Does a stack of two dielectric layers reflect at every angle up to 45°?

An infinite stack of period 1 has thicknesses d = 0.3 and 0.7 and permittivities ε = 2 and 5. Let ν be the period over the vacuum wavelength, and λ = (2πν)². Light that has angle θ in vacuum obeys −(p u′)′ = λ w u, with p = 1 and w = ε − sin²θ for TE waves, or p = 1/ε and w = 1 − sin²θ/ε for TM waves. The first gap runs from ν₁ to ν₂. Is any frequency in it for both polarizations and all θ ≤ 45°?

Bounds are rounded outwards (lower ones down, upper ones up). Percentages come from the printed numbers.

As θ grows w falls, so by min–max every edge rises, and only ν₂ at 0° and ν₁ at 45° matter. At 0° the two polarizations have the same bands, so start there with TE. The edges are the two lowest antiperiodic eigenvalues λⱼ = 1/xⱼ, and by Hadamard's theorem the period's transfer matrix has (2 + tr T)/4 = Π(1 − λxⱼ). A layer with r = d/p, m = wd and φ² = λrm multiplies (u, pu′) by [[cos φ, r sin φ/φ], [−λm sin φ/φ, cos φ]]. The running product T is a power series with exact rational coefficients, shown here cut short and rounded:

through layer | r | m | T₁₁ | T₁₂ | T₂₁ | T₂₂
1 | 0.3 | 0.6 | 1 − 0.09λ + 0.00135λ² | 0.3 − 0.009λ | −0.6λ + 0.018λ² | 1 − 0.09λ + 0.00135λ²
2 | 0.7 | 3.5 | 1 − 1.735λ + 0.54580λ² | 1 − 0.72533λ | −4.1λ + 2.4972λ² | 1 − 2.365λ + 0.82195λ²

The full, unrounded product has
(2 + tr T)/4 ≈ 1 − 1.025 λ + 0.3419396 λ² − 0.04528196 λ³ + 0.003204471 λ⁴ − 0.0001409872 λ⁵ + …

The xⱼ are the Green's operator's eigenvalues, all positive, and Newton's identities give its traces sₙ = Σ xⱼⁿ:
s₁ = Σr Σm/4 = 1×4.1/4 = 1.025
s₂ ≈ 1.025 s₁ − 0.3419396 × 2 ≈ 0.3667458
s₃ ≈ 1.025 s₂ − 0.3419396 s₁ + 0.04528196 × 3 ≈ 0.1612722
s₄ ≈ 1.025 s₃ − 0.3419396 s₂ + 0.04528196 s₁ − 0.003204471 × 4 ≈ 0.07349522
s₅ ≈ 1.025 s₄ − 0.3419396 s₃ + 0.04528196 s₂ − 0.003204471 s₁ + 0.0001409872 × 5 ≈ 0.03421457

Since x₁ ≤ s₁, ν₁ ≥ 0.157 (Lyapunov, Krein). The ratio sₙ/sₙ₋₁ bounds x₁ from below, being a weighted mean of the xⱼ. Likewise the roots of (s₃ − xs₂)(s₅ − xs₄) = (s₄ − xs₃)² are Ritz values, and bound x₁ and x₂ from below. From these s₂ to s₅, x² − 0.735517x + 0.123037 ≈ 0, so x₁ ≥ 0.47825 and x₂ ≥ 0.257. Each leaves less of s₅ for the other: x₁⁵ + x₂⁵ ≤ s₅, with x₂ ≤ x₁, gives x₁ ≤ 0.50577 and x₂ ≤ 0.392. The exact traces confirm all four. Without rounding, in terms of ν = 1/(2π√x), and ending at other traces, against a true gap of about 0.045205 (uncertified, from the roots of 2 + tr T):

last trace | ν₁ | ν₂ | share of the gap proved
1 | ≥ 0.157 | ≥ 0.222 | none
2 | [0.204, 0.267] | ≥ 0.243 | none
3 | [0.215, 0.241] | ≥ 0.244 | 6.64%
4 | [0.220, 0.236] | [0.247, 0.616] | 24.3%
5 | [0.2237, 0.2302] | [0.254, 0.314] | 52.6%
6 | [0.22601, 0.22700] | [0.266, 0.277] | 86.3%
7 | [0.226381, 0.226479] | [0.2707, 0.2723] | 97.8%
8 | [0.2264185, 0.2264276] | [0.27151, 0.27172] | 99.7%
9 | [0.2264219, 0.2264229] | [0.271612, 0.271639] | 99.96%

For TM at 45°:

through layer | r | m | T₁₁ | T₁₂ | T₂₁ | T₂₂
1 | 0.6 | 0.225 | 1 − 0.0675λ + 0.00075938λ² | 0.6 − 0.0135λ | −0.225λ + 0.0050625λ² | 1 − 0.0675λ + 0.00075938λ²
2 | 3.5 | 0.63 | 1 − 1.9575λ + 0.58489λ² | 4.1 − 2.1975λ | −0.855λ + 0.527175λ² | 1 − 1.548λ + 0.42518λ²

The full, unrounded product has
(2 + tr T)/4 ≈ 1 − 0.876375 λ + 0.2525175 λ² − 0.02896168 λ³ + 0.001776314 λ⁴ − 6.774572×10⁻⁵ λ⁵ + …

s₁ = Σr Σm/4 = 4.1×0.855/4 = 0.876375
s₂ ≈ 0.876375 s₁ − 0.2525175 × 2 ≈ 0.2629981
s₃ ≈ 0.876375 s₂ − 0.2525175 s₁ + 0.02896168 × 3 ≈ 0.09606998
s₄ ≈ 0.876375 s₃ − 0.2525175 s₂ + 0.02896168 s₁ − 0.001776314 × 4 ≈ 0.03605774
s₅ ≈ 0.876375 s₄ − 0.2525175 s₃ + 0.02896168 s₂ − 0.001776314 s₁ + 6.774572×10⁻⁵ × 5 ≈ 0.01373963

From these s₂ to s₅, x² − 0.589059x + 0.0780735 ≈ 0, so x₁ ≥ 0.38766 and x₂ ≥ 0.201. Then x₁ ≤ 0.42218 and x₂ ≤ 0.347. The exact traces confirm all four. Without rounding, in terms of ν = 1/(2π√x), and ending at other traces, against a true gap of about 0.03668:

last trace | ν₁ | ν₂ | share of the gap proved
1 | ≥ 0.170 | ≥ 0.240 | none
2 | [0.222, 0.291] | ≥ 0.264 | none
3 | [0.235, 0.264] | ≥ 0.264 | none
4 | [0.241, 0.260] | [0.267, 0.752] | 19.1%
5 | [0.244, 0.256] | [0.270, 0.355] | 38.2%
6 | [0.2488, 0.2513] | [0.280, 0.295] | 78.2%
7 | [0.24983, 0.25011] | [0.2855, 0.2876] | 96.5%
8 | [0.249944, 0.249970] | [0.28648, 0.28676] | 99.5%
9 | [0.2499544, 0.2499570] | [0.286617, 0.286652] | 99.9%

So ν₁ at 45° lies in [0.2499544, 0.2499570] for TM, and nine traces likewise put it in [0.23899, 0.23900] for TE, against [0.271612, 0.271639] for ν₂ at 0°. Hence 0.2499570 < ν < 0.271612 is in the gap throughout, which is 48% of the gap proved at 0°.